A two-dimensional donor in a disc with a magnetic field and a flux line: hypervirial bounds

In effective atomic units, H = ½(−i∇ + A)² − 1/r acts in the 2D continuum region r < 3, with ψ = 0 at r = 3. The vector potential A_φ = ½r + 0.25/r describes a uniform field B = 1 and a line of 0.25 flux quanta at the centre. States go as e^(imφ). The wave function is regular at r = 0. Use moments of the density to locate E, the lowest level with m = −1, and its force on the wall at r = R = 3, meaning −∂E/∂R at fixed potential. Levels are counted within that sector.

Bounds, including intermediate ones, are rounded outwards (lower ones down, upper ones up), and the e at which the search starts is rounded down. Gaps come from the printed numbers.

Here ½(m/r + A_φ)² = (9/32)/r² − 0.375 + 0.125r², so the kinetic energy has angular momentum 3/4. With r = 3x and e = 18E, u = √r × (radial function) obeys −u″ + Qu = eu, where Q = (5/16)/x² − 6/x − 27/4 + (81/4)x². Let ∫u² dx = 1 and w = u′(1)². For g(0) = 0, the commutator with g∂ + ∂g gives ⟨Dg⟩ = g(1)w, where Dg = ½g‴ + 2(e − Q)g′ − Q′g. So
  g = x: w = 2e + 6⟨1/x⟩ + 27/2 − 81⟨x²⟩
  g = x²: w = 4e⟨x⟩ − (5/8)⟨1/x⟩ + 18 + 27⟨x⟩ − (243/2)⟨x³⟩
  g = x³: w = 6e⟨x²⟩ + 7/4 + 30⟨x⟩ + (81/2)⟨x²⟩ − 162⟨x⁴⟩
  g = x⁴: w = 8e⟨x³⟩ + (81/8)⟨x⟩ + 42⟨x²⟩ + 54⟨x³⟩ − (405/2)⟨x⁵⟩
  g = x⁵: w = 10e⟨x⁴⟩ + (55/2)⟨x²⟩ + 54⟨x³⟩ + (135/2)⟨x⁴⟩ − 243⟨x⁶⟩
  g = x⁶: w = 12e⟨x⁵⟩ + (455/8)⟨x³⟩ + 66⟨x⁴⟩ + 81⟨x⁵⟩ − (567/2)⟨x⁷⟩
  g = x⁷: w = 14e⟨x⁶⟩ + (405/4)⟨x⁴⟩ + 78⟨x⁵⟩ + (189/2)⟨x⁶⟩ − 324⟨x⁸⟩
If Dg > 0 inside and g(1) ≤ 0, the two sides have opposite signs, so no level has that e. Dg is linear in e, so checking two energies excludes all between. The windows below are placed knowing the levels, from local-energy bounds.

The terms −0.375 + 0.125r² are at least −0.375. Removing the wall at r = 3 lowers every level, to the Coulomb level n = 3/4 + 1/2 = 5/4, so E ≥ −1²/(2·1.25²) − 0.375 = −0.6950. The search therefore starts at e = −13.

g = 3x − 20x² + 30x³ − 30x⁵ + 17x⁶ has g(1) = 0 and
  x·Dg = e(6x − 80x² + 180x³ − 300x⁵ + 204x⁶) + 61/2 − 267x + 360x² + 147x³ + (14215/8)x⁴ − 5763x⁵ + 1377x⁶ + 7290x⁷ − (9639/2)x⁸.
At e = −13 that is 61/2 − 345x + 1400x² − 2193x³ + (14215/8)x⁴ − 1863x⁵ − 1275x⁶ + 7290x⁷ − (9639/2)x⁸, which stays above 1.8 on 0 < x < 1, coming closest near x = 1.
At e = −11 that is 61/2 − 333x + 1240x² − 1833x³ + (14215/8)x⁴ − 2463x⁵ − 867x⁶ + 7290x⁷ − (9639/2)x⁸, which stays above 0.67 on 0 < x < 1, coming closest near x = 0.23.
This excludes −13 ≤ e ≤ −11.

g = 3x + 17x² − 149x³ + 358x⁴ − 399x⁵ + 212x⁶ − 42x⁷ has g(1) = 0 and
  x·Dg = e(6x + 68x² − 894x³ + 2864x⁴ − 3990x⁵ + 2544x⁶ − 588x⁷) + 59/8 + (343/4)x − (1545/4)x² − 2214x³ + 7778x⁴ + 6945x⁵ − 58599x⁶ + 92988x⁷ − 60102x⁸ + 13608x⁹.
At e = −11 that is 59/8 + (79/4)x − (4537/4)x² + 7620x³ − 23726x⁴ + 50835x⁵ − 86583x⁶ + 99456x⁷ − 60102x⁸ + 13608x⁹, which stays above 0.8 on 0 < x < 1, coming closest near x = 0.20.
At e = −8 that is 59/8 + (151/4)x − (3721/4)x² + 4938x³ − 15134x⁴ + 38865x⁵ − 78951x⁶ + 97692x⁷ − 60102x⁸ + 13608x⁹, which stays above 0.27 on 0 < x < 1, coming closest near x = 0.29.
This excludes −11 ≤ e ≤ −8.

g = x − 56x² + 370x³ − 934x⁴ + 1126x⁵ − 658x⁶ + 151x⁷ has g(1) = 0 and
  x·Dg = e(2x − 224x² + 2220x³ − 7472x⁴ + 11260x⁵ − 7896x⁶ + 2114x⁷) + 41 − 347x + (525/4)x² + 6641x³ − (81007/4)x⁴ − (48297/4)x⁵ + 147615x⁶ − (518697/2)x⁷ + 186543x⁸ − 48924x⁹.
At e = 3 that is 41 − 341x − (2163/4)x² + 13301x³ − (170671/4)x⁴ + (86823/4)x⁵ + 123927x⁶ − (506013/2)x⁷ + 186543x⁸ − 48924x⁹, which stays above 1.2 on 0 < x < 1, coming closest near x = 0.45.
At e = 9 that is 41 − 329x − (7539/4)x² + 26621x³ − (349999/4)x⁴ + (357063/4)x⁵ + 76551x⁶ − (480645/2)x⁷ + 186543x⁸ − 48924x⁹, which stays above 0.72 on 0 < x < 1, coming closest near x = 0.59.
This excludes 3 ≤ e ≤ 9.

Local-energy bounds show that the lowest level is the only one between e = −8 and 3, with the next Δ ≈ 31.8 higher. For each degree of g, linear programs extend chains of excluded windows inwards from those two values until the steps become small, each aimed part of the way to the known level and checked exactly. On what is left, any g with g(1) = 1 puts w between the extremes of Dg.
degree | new windows | e ≥ | e ≤ | gap/Δ | w ≥ | w ≤ | seconds
4 | 0 | −8 | 3 | 0.35 | 0 | 17 | 0.06
6 | 0 | −8 | 3 | 0.35 | 0 | 14 | 0.08
8 | 14 | −5.06 | −4.81 | 0.0079 | 5.55 | 6.13 | 0.3
10 | 10 | −4.994 | −4.969 | 7.9e-4 | 5.841 | 5.902 | 0.3
12 | 11 | −4.9795 | −4.9775 | 6.3e-5 | 5.8814 | 5.8859 | 0.4
The best of these give −0.27664 ≤ E ≤ −0.27652, and the force w/(2R³) = w/54 lies between 0.108914 and 0.108999.

The eigenfunction has e ≈ −4.979, ⟨1/x⟩ ≈ 3.0771, ⟨x⟩ ≈ 0.41189 and ⟨x²⟩ ≈ 0.19902 (uncertified), so the first relation reads w ≈ −9.958 + 18.463 + 13.500 − 16.121 ≈ 5.88.